Bose–Bose mixture on the two-sublattice bcc lattice at filling 1/4 + 1/4

Each site of the infinite two-sublattice bcc lattice (A sites at the corners of cubes and B sites at their centres) holds any number of bosons a and b, with n = n_a + n_b. An A site (1/2 of all) has 8 neighbours, and a B site has 8 neighbours.
H = −Σ_⟨ij⟩ K_ij + Σ u_i, with K_ij = a_i†a_j + b_i†b_j + h.c. and u = 20n_a(n_a − 1) + 40n_b(n_b − 1) + 60n_a n_b, to which B sites add 30n.
Bound e, the lowest energy per site at mean density ⟨n_a⟩ = 1/4 and ⟨n_b⟩ = 1/4.

Bounds and percentage ranges are rounded outwards (lower ends down, upper ends up). Gaps and other percentages come from the printed numbers.

Anderson's bound writes H as a sum of overlapping cluster Hamiltonians h, each at least its lowest level. Single bonds need no chemical potential here. Each h conserves N = Σ n, so small N can be diagonalized (levels at or near the minimum are rounded down, to certified floors). For the tail of large N, h is bounded by a sum of one-site floors, since ±K_ij ≤ n_i + n_j, and minimizing over the composition gives u ≥ 20n² − 20n_a − 40n_b before the shift on B. Of the coefficients of n_a and n_b, the lower is used for n.
A bond, from A to B, has h = −K₁₂ + (1/8)u₁ + (1/8)u₂. On |0, ab⟩, |b, a⟩, |a, b⟩, |ab, 0⟩ it is [15, −1, −1, 0; −1, 15/4, 0, −1; −1, 0, 15/4, −1; 0, −1, −1, 15/2]. For N = 0…3 the lowest levels, with their (N_a, N_b), are 0, −0.2501 (1, 0), 2.683 (2, 0), 7.519 (3, 0). For whole n the floor is 2.5n² − 6n ≥ 5n − 12 on A and 2.5n² − 2.25n ≥ 5n − 4.75 on B, so h ≥ 5N − 16.75, which is at least 3.25 from N = 4 on. So e ≥ 4 × (−0.2501) ≥ −1.001.

Trial states bound e from above. The best Gutzwiller product of one-site states that was found without phase separation has P(n = 1) > 0.999 with |⟨a⟩| < 0.01 and |⟨b⟩| < 0.01 on A, and P(n = 0) > 0.999 with |⟨a⟩| < 0.01 and |⟨b⟩| < 0.01 on B. From its unrounded amplitudes, on-site energy 0.000004 and hopping −0.000003 give e ≤ 0.001. Products of clusters of 2 sites, holding 1/8 of the bonds, give −0.016. Those of 4 sites, holding 1/4 of the bonds, give −0.033. Separating the species, each at density 1/2, in a cluster product, gives 1/2 × (−0.033) + 1/2 × (−0.033), or e ≤ −0.033.

In the table, a cluster's bonds first have equal weights within a class, each with its share of its ends. Then each u, n_a, n_b and bond gets its own weight. The chemical potential is optimized for every entry. Sectors up to the listed N are certified one by one, on symmetric states, which hold the lowest level by Perron–Frobenius. Gaps from the reweighted bounds to −0.033 are relative to T = 0.0669, the size of the hopping energy in the phase-separated state.
clusters | sites | N ≤ | states in the largest sector | e ≥ (equal) | e ≥ (reweighted) | gap | seconds
bonds | 2 | 18 | 100 | −1.001 | −1.001 | 1447% | 0.9
pairs of adjacent bonds | 3, 3 | 7 | 78 | −0.702 | −0.544 | 764% | 1
4-rings | 4, 4, 4 | 8 | 349 | −0.544 | −0.544 | 764% | 2

For the 4-rings, leaving the weights of n, of u or of the bonds unoptimized gives −0.544, −0.544 or −0.544. With all weights free, also making equivalent sites agree on every P(n) up to n = 4 adds nothing visible. Thus −0.544 ≤ e ≤ −0.033, and the Gutzwiller bound is too high by 50% to 815% of T.

With the hopping scaled by s, using reweighted 4-rings:
s | e ≥ | Gutzwiller e ≤
1/4 | −0.034 | 0.001
1/2 | −0.135 | 0.001
3/4 | −0.304 | 0.001
5/4 | −0.855 | 0.001
3/2 | −1.238 | −0.001
2 | −2.208 | −0.473
As e is concave in s, the true hopping energy at s = 1 is at least (−2.208 + 0.033)/1 = −2.175.